Consistent marginals for the spin-1 Heisenberg comb with single-ion anisotropy

Each cell n ∈ ℤ has spins aₙ and bₙ of length 1 (ħ = 1), and

H = Σₙ [aₙ·aₙ₊₁ + 0.25 aₙ·bₙ − 0.5 [(aᶻₙ)² + (bᶻₙ)²]].

Bound the ground-state energy per cell, e, by requiring a cluster's density matrix to look translation invariant.

Gaps and percentages come from the printed, rounded numbers, unless stated otherwise.

On the consecutive sites a₁, b₁, a₂, b₂, a₃ (written a₁…a₃), sharing each term equally among its copies gives

K = (1/2) (a₁·a₂ + a₂·a₃) + (1/8) (a₁·b₁ + a₂·b₂) − (1/6) [(aᶻ₁)² + (aᶻ₂)² + (aᶻ₃)²] − (1/4) [(bᶻ₁)² + (bᶻ₂)²],

whose translates add up to H. The lowest sectors of K begin at −2.384 for total Sᶻ = 0 (51 states), −2.6221 for ±1 (45), −2.370 for ±2 (30) and −2.389 for ±3 (15). So e ≥ −2.6221 (bounds are verified and rounded outwards). Averaged over translations, the true state has the same reduced density matrix (marginal) on a₁b₁a₂ and a₂b₂a₃, and minimizing ⟨K⟩ under that condition raises the bound to −2.53301. To see what matters, each row below requires one more operator to have the same mean on all its copies in the cluster. Each was picked for its gain and simplicity, from up to 13 tried at that step.

operator | copies' means in the previous optimal density matrix | e ≥ | part of the full gain so far | lost if only this row is dropped (from unrounded values)
(aᶻₙ)² | 0.874, 0.808, 0.872 | −2.5935 | 32% | 12%
aₙ·bₙ | −1.32, −0.82 | −2.5647 | 64% | 6%
bᶻₙaᶻₙ₊₁ | 0.71, 0.80 | −2.5538 | 77% | 30%
aᶻₙbᶻₙ | −0.82, −0.70 | −2.5348 | 98% | 17%
bˣₙaˣₙ₊₁ + bʸₙaʸₙ₊₁ | 0.109, 0.133 | −2.5344 | 98% | 0.5%

The multipliers of these conditions add terms that cancel between translates. Rounded, they give the certificate

K′ = 0.5 a₁·a₂ + 0.5 a₂·a₃ + 0.05 a₁·b₁ + 0.2 a₂·b₂ − 0.45 (aᶻ₂)² − 0.05 (aᶻ₃)² − 0.25 (bᶻ₁)² − 0.25 (bᶻ₂)² − 0.3 bᶻ₁aᶻ₂ + 0.3 bᶻ₂aᶻ₃ − 0.3 aᶻ₁bᶻ₁ + 0.3 aᶻ₂bᶻ₂ − 0.05 (bˣ₁aˣ₂ + bʸ₁aʸ₂) + 0.05 (bˣ₂aˣ₃ + bʸ₂aʸ₃).

The lowest sectors of K′ begin at −2.5349 for total Sᶻ = 0, −2.5346 for ±1 and −2.514 for ±2. So e ≥ −2.5349. The last row's −2.5344 uses the multipliers before rounding, and the full −2.53301 uses all the conditions, in separate certificates.

Matrix-product states of bond dimension χ give e ≤ −2.492 (χ = 2), −2.504 (χ = 4) and −2.506 (χ = 8 to 32). The best product state found has −2.250, so the correlation energy is about 0.256. The table's three lower bounds impose no condition, equal means for the terms of H, and equal marginals. The gap from the third to −2.506 is given relative to the correlation energy.

best cluster tried of each length | states | no condition | terms of H | marginals | gap | time
a₁b₁a₂ | 27 | −2.932 | −2.932 | −2.932 | 166% | 0.07 s
a₁…b₂ | 81 | −2.922 | −2.922 | −2.922 | 163% | 0.1 s
a₁…a₃ | 243 | −2.6221 | −2.562 | −2.53301 | 11% | 0.3 s
b₁…a₄ | 729 | −2.626 | −2.562 | −2.531 | 9.8% | 1 s

Hence −2.531 ≤ e ≤ −2.506. The lower bound comes from the marginals on b₁…a₄, by a separate certificate that is not printed. On b₁…a₄, operators outside H close 55% of the gap left at −2.562.

uncertified mean | optimum on 5 spins | on 6 | trial state
aₙ·aₙ₊₁ | −1.368 | −1.365 | −1.310
aₙ·bₙ | −0.998 | −0.980 | −1.037
(aᶻₙ)² | 0.849 | 0.852 | 0.883
(bᶻₙ)² | 0.983 | 0.989 | 0.992
bᶻₙaᶻₙ₊₁ | 0.765 | 0.774 | 0.851
aᶻₙbᶻₙ | −0.776 | −0.784 | −0.859
bˣₙaˣₙ₊₁ + bʸₙaʸₙ₊₁ | 0.108 | 0.071 | 0.051

The optimum has entropy 1.46 bits on a₁…a₃ but 1.99 on a₁b₁a₂, a drop that no translation-invariant state can have. On b₁…a₄ the drop is 0.17 bits.

With coefficient g on O = (aᶻₙ)² + (bᶻₙ)², equal marginals within b₁…a₄ and freshly optimized trial states with χ ≤ 16 give:

g | e ≥ | e ≤ | product state | gap | ⟨O⟩ at the optimum | in the trial state
−0.25 | −2.078 | −2.042 | −1.750 | 12% | 1.781 | 1.835
−0.5 | −2.531 | −2.506 | −2.250 | 9.8% | 1.842 | 1.875
−0.75 | −2.997 | −2.978 | −2.750 | 8.3% | 1.879 | 1.901
−1 | −3.470 | −3.456 | −3.250 | 6.8% | 1.904 | 1.919
−1.5 | −4.4301 | −4.4226 | −4.2500 | 4.3% | 1.936 | 1.944